Handy–Bessis bounds for the well 0.25 exp(4x) + 10 exp(3x) − 20 exp(2x) + 0.5 exp(−x) + 0.5 exp(−2x)

A particle on the whole line has H = ½p² + V, with V = 0.25 exp(4x) + 10 exp(3x) − 20 exp(2x) + 0.5 exp(−x) + 0.5 exp(−2x) and ħ = m = 1. Bound the lowest level, E₀.

Bounds, including derived ones, are rounded outwards (lower ones down, upper ones up). Widths and widening factors come from the printed numbers.

In z = eˣ the potential is 0.25z⁴ + 10z³ − 20z² + 0.5z⁻¹ + 0.5z⁻², and a prime is d/dx = z d/dz. The lowest state has no node, so μₜ = ∫zᵗψ dx are the moments of a positive measure. For a test function h, (H − E)h = R with
  R = −0.5h″ + (0.25z⁴ + 10z³ − 20z² + 0.5z⁻¹ + 0.5z⁻² − E)h.
At E = E₀, ∫Rψ dx = 0. Taking h = zᵗ for any integer t gives
  0.25μₜ₊₄ + 10μₜ₊₃ − 20μₜ₊₂ − [0.5t² + E]μₜ + 0.5μₜ₋₁ + 0.5μₜ₋₂ = 0
With μ₀ = 1, in terms of E, μ₁, μ₋₁, μ₂, μ₋₂ and μ₃,
  μ₄ = 4E − 2μ₋₁ + 80μ₂ − 2μ₋₂ − 40μ₃
  μ₋₃ = 40μ₁ + μ₋₁ + 2Eμ₋₁ − 20μ₂ − μ₋₂ − 0.5μ₃
  μ₅ = −2 − 160E + 2μ₁ + 4Eμ₁ + 78μ₋₁ − 3200μ₂ + 80μ₋₂ + 1680μ₃
  μ₋₄ = 40 − 60μ₁ − μ₋₁ − 2Eμ₋₁ + 19.5μ₂ + 5μ₋₂ + 2Eμ₋₂ + 0.5μ₃

Their Hankel matrix must be positive, also when weighted by z. Where that fails, some h has R > 0, which the integral above forbids at E₀. At E = −8,
  h = 20z² − 120z + 247.3 − 205.4z⁻¹ + 80z⁻² − 14z⁻³ + z⁻⁴
  h″ = 80z² − 120z − 205.4z⁻¹ + 320z⁻² − 126z⁻³ + 16z⁻⁴
  R = 5z⁶ + 170z⁵ − 1538.175z⁴ + 4821.65z³ − 6860z² + 4014.5z + 188.65 − 1186.85z⁻¹ + 480.95z⁻² − 111.7z⁻³ + 33z⁻⁴ − 6.5z⁻⁵ + 0.5z⁻⁶
R is positive for z > 0, with minimum 0.10 at z ≈ 1.31. As h > 0 too, the local energy E + R/h exceeds E, and E₀ > −8 (Barta).
At E = −3,
  h = 30z³ − 320z² + 1260z − 2210 + 1795z⁻¹ − 750z⁻² + 170z⁻³ − 20z⁻⁴ + z⁻⁵
  h″ = 270z³ − 1280z² + 1260z + 1795z⁻¹ − 3000z⁻² + 1530z⁻³ − 320z⁻⁴ + 25z⁻⁵
  R = 7.5z⁷ + 220z⁶ − 3485z⁵ + 18447.5z⁴ − 46896.25z³ + 61657.5z² − 40352.5z + 10535 + 412.75z⁻¹ − 547.5z⁻² + 247.5z⁻³ − 190z⁻⁴ + 65.5z⁻⁵ − 9.5z⁻⁶ + 0.5z⁻⁷
R is positive for z > 0, with minimum 2.6 at z ≈ 0.697. Here h changes sign at z ≈ 0.540 and 2.00. Kept only where h < 0, so that hR < 0, the test function is a trial state of energy below E, so E₀ < −3.
The table has the best bounds found as more moments are used, each with an exactly checked h. Diagonalization guides the search for E. The interval's width is relative to the first excitation energy, E₁ − E₀ ≈ 6.52.

moments | matrix size | E₀ | width | seconds
z⁻³ to z³ | 4 | ≥ −11.0 | — | 0.02
z⁻⁴ to z⁴ | 5 | ≥ −10.3 | — | 0.03
z⁻⁵ to z⁵ | 6 | ≥ −9.8 | — | 0.04
z⁻⁶ to z⁶ | 7 | [−7.7, 8.5] | 2.5 | 0.08
z⁻⁷ to z⁷ | 8 | [−7.7, −4.1] | 0.55 | 0.07
z⁻⁸ to z⁸ | 9 | [−7.3, −5.6] | 0.26 | 0.07
z⁻¹⁰ to z¹⁰ | 11 | [−6.60, −6.25] | 0.054 | 0.1
z⁻¹² to z¹² | 13 | [−6.425, −6.32] | 0.016 | 0.2
z⁻¹⁴ to z¹⁴ | 15 | [−6.411, −6.393] | 0.0028 | 0.3
z⁻¹⁶ to z¹⁶ | 17 | [−6.4049, −6.4015] | 5.2×10⁻⁴ | 0.4

With moments from z⁻¹⁰ to z¹⁰: leaving out the matrix weighted by z widens the interval to [−7.8, 9.3], by a factor of 49.

E₀ is concave in the coefficient of z² in V, with slope ⟨z²⟩. The same method gives E₀ ≥ −6.9847 at −20.4 and E₀ ≥ −5.8468 at −19.6. The chords to E₀ ≤ −6.4015 at −20 put ⟨z²⟩ in [1.386, 1.458], and diagonalization gives 1.422.

Let E* be the lowest level for V = 0.25 exp(4x) + 5 exp(3x) − 20 exp(2x) + 0.5 exp(−x) + 0.5 exp(−2x). With test functions h,
  R = −0.5h″ + (0.25z⁴ + 5z³ − 20z² + 0.5z⁻¹ + 0.5z⁻² − E)h
  0.25μₜ₊₄ + 5μₜ₊₃ − 20μₜ₊₂ − [0.5t² + E]μₜ + 0.5μₜ₋₁ + 0.5μₜ₋₂ = 0
  μ₄ = 4E − 2μ₋₁ + 80μ₂ − 2μ₋₂ − 20μ₃
  μ₋₃ = 40μ₁ + μ₋₁ + 2Eμ₋₁ − 10μ₂ − μ₋₂ − 0.5μ₃
  μ₅ = −2 − 80E + 2μ₁ + 4Eμ₁ + 38μ₋₁ − 1600μ₂ + 40μ₋₂ + 480μ₃
At E = −33,
  h = 0.2z² − 2.13z + 8.415 − 15.4z⁻¹ + 14z⁻² − 6z⁻³ + z⁻⁴
  h″ = 0.8z² − 2.13z − 15.4z⁻¹ + 56z⁻² − 54z⁻³ + 16z⁻⁴
  R = 0.05z⁶ + 0.4675z⁵ − 12.54625z⁴ + 80.825z³ − 235.6z² + 307.375z − 33.02 − 372.3575z⁻¹ + 410.5075z⁻² − 171.7z⁻³ + 29z⁻⁴ − 2.5z⁻⁵ + 0.5z⁻⁶
R is positive for z > 0, with minimum 0.0074 at z ≈ 2.29. Also h > 0, so E* > −33.
Moments from z⁻¹⁶ to z¹⁶ put E* in [−30.227, −30.208], and E* − E₀ in [−23.8255, −23.8031].